Width of the second band of the optical superlattice −8 cos 6x − 5 cos 8x

An atom on the infinite line has H = −d²/dx² + V with V = −8 cos 6x − 5 cos 8x, of period π, in recoil units. Bound the width of band 2, counting the lowest as 1.

Bounds are rounded outwards (lower ones down, upper ones up). Percentages, and bounds on the width for this V, come from the printed numbers.

V is even, so by Floquet theory gap n lies between the levels aₙ and bₙ that grow out of cos nx and sin nx. Band 2 runs from max(a₁, b₁) to min(a₂, b₂), and bounding all four as below shows that these are b₁ and a₂. Adding the amplitudes gives V ≥ v = −13.

b₁ is the lowest level among sin x, sin 3x, sin 5x, …, where
V sin x = 4 sin 5x − 1.5 sin 7x − 2.5 sin 9x
V sin 3x = 4 sin 3x + 2.5 sin 5x − 4 sin 9x − 2.5 sin 11x
V sin 5x = 4 sin x + 2.5 sin 3x − 4 sin 11x − 2.5 sin 13x
V sin 7x = −1.5 sin x − 4 sin 13x − 2.5 sin 15x
V sin 9x = −2.5 sin x − 4 sin 3x − 4 sin 15x − 2.5 sin 17x
Twice the mean of f(H − E)g, for f and g up to sin 9x, is the matrix

  [1 − E, 0, 4, −1.5, −2.5]
  [0, 13 − E, 2.5, 0, −4]
  [4, 2.5, 25 − E, 0, 0]
  [−1.5, 0, 0, 49 − E, 0]
  [−2.5, −4, 0, 0, 81 − E]

At E = 0.21 its pivots in Gaussian elimination (exact in sign) are 0.790, 12.8, 4.05, 31.7 and −1.32. As one is negative, min–max gives b₁ < 0.21. On the omitted waves H − E ≥ q² + v − E, where q ≥ 11 is the wave number. So the Schur complement is at least the matrix minus Σ uuᵀ/(q² + v − E), with u each wave's column of couplings. For the lower bound take E = 0.2:

omitted | u | denominator
sin 11x | (0, −2.5, −4, 0, 0) | 121 − 13 − 0.2 = 107.8
sin 13x | (0, 0, −2.5, −4, 0) | 169 − 13 − 0.2 = 155.8
sin 15x | (0, 0, 0, −2.5, −4) | 225 − 13 − 0.2 = 211.8
sin 17x | (0, 0, 0, 0, −2.5) | 289 − 13 − 0.2 = 275.8

The entries that change are
(2, 2): 12.8 − 6.25/107.8 ≈ 12.7420
(2, 3): 2.5 − 10/107.8 ≈ 2.4072
(3, 3): 24.8 − 16/107.8 − 6.25/155.8 ≈ 24.6115
(3, 4): 0 − 10/155.8 ≈ −0.0642
(4, 4): 48.8 − 16/155.8 − 6.25/211.8 ≈ 48.6678
(4, 5): 0 − 10/211.8 ≈ −0.0472
(5, 5): 80.8 − 16/211.8 − 6.25/275.8 ≈ 80.7018

The pivots become 0.800, 12.7, 4.16, 32.6 and 4.50. As none is negative, b₁ ≥ 0.2.

a₂ is the second level among 1, cos 2x, cos 4x, …, where
V × 1 = −8 cos 6x − 5 cos 8x
V cos 2x = −4 cos 4x − 2.5 cos 6x − 4 cos 8x − 2.5 cos 10x
V cos 4x = −4 cos 2x − 2.5 cos 4x − 4 cos 10x − 2.5 cos 12x
V cos 6x = −4 − 2.5 cos 2x − 4 cos 12x − 2.5 cos 14x
V cos 8x = −2.5 − 4 cos 2x − 4 cos 14x − 2.5 cos 16x
Up to cos 8x the matrix is

  [−2E, 0, 0, −8, −5]
  [0, 4 − E, −4, −2.5, −4]
  [0, −4, 13.5 − E, 0, 0]
  [−8, −2.5, 0, 36 − E, 0]
  [−5, −4, 0, 0, 64 − E]

At E = 2.26 its pivots are −4.52, 1.74, 2.04, 28.2 and −1.66. As two are negative, a₂ < 2.26. For the lower bound take E = 2.09:

omitted | u | denominator
cos 10x | (0, −2.5, −4, 0, 0) | 100 − 13 − 2.09 = 84.91
cos 12x | (0, 0, −2.5, −4, 0) | 144 − 13 − 2.09 = 128.91
cos 14x | (0, 0, 0, −2.5, −4) | 196 − 13 − 2.09 = 180.91
cos 16x | (0, 0, 0, 0, −2.5) | 256 − 13 − 2.09 = 240.91

The entries that change are
(2, 2): 1.91 − 6.25/84.91 ≈ 1.83639
(2, 3): −4 − 10/84.91 ≈ −4.11777
(3, 3): 11.41 − 16/84.91 − 6.25/128.91 ≈ 11.17308
(3, 4): 0 − 10/128.91 ≈ −0.07757
(4, 4): 33.91 − 16/128.91 − 6.25/180.91 ≈ 33.75133
(4, 5): 0 − 10/180.91 ≈ −0.05528
(5, 5): 61.91 − 16/180.91 − 6.25/240.91 ≈ 61.79561

The pivots become −4.18, 1.84, 1.94, 29.0 and 0.583. As only one is negative, a₂ ≥ 2.09.

So 1.88 ≤ a₂ − b₁ ≤ 2.06. With other numbers of waves in each sector:

waves | b₁ | a₂ | uncertainty/width | time
2 | [−0.6, 1.1] | [−0.6, 4.1] | 336% | 3 ms
3 | [0.17, 0.34] | [2.03, 2.55] | 36% | 2 ms
4 | [0.18, 0.30] | [2.05, 2.43] | 26% | 2 ms
5 | [0.2050, 0.2087] | [2.09, 2.26] | 9.1% | 2 ms
6 | [0.20537, 0.20613] | [2.1120, 2.1205] | 0.49% | 2 ms
7 | [0.20541, 0.20563] | [2.11269, 2.11353] | 0.056% | 2 ms
8 | [0.205425, 0.205442] | [2.11272, 2.11309] | 0.020% | 3 ms
9 | [0.20542645, 0.20542745] | [2.112743, 2.112793] | 0.0027% | 3 ms
10 | [0.20542649, 0.20542652] | [2.1127451, 2.1127468] | 9.1×10⁻⁵% | 2 ms

The width therefore lies in [1.90731858, 1.90732031], about 64% of the free value 4 − 1.

A band's Wannier function is centred on x = 0 if its two edges have the same parity, and on π/2 otherwise (Kohn, Zak). Certified with up to 24 waves, and rounded outwards:

band | bottom | top | centre
1 | a₀ ≥ −1.17 | a₁ ≤ −0.61 | 0
2 | b₁ ≥ 0.20 | a₂ ≤ 2.12 | π/2
3 | b₂ ≥ 2.52 | a₃ ≤ 4.49 | π/2
4 | b₃ ≥ 12.31 | a₄ ≤ 14.76 | π/2

Changing one amplitude:

amplitude of cos 8x | width of band 2
5 | [1.83, 1.84]
0 | [2.50, 2.51]
−2.5 | [2.19, 2.20]
−5 | [1.90, 1.91]
−10 | [1.43, 1.44]
−15 | [1.09, 1.10]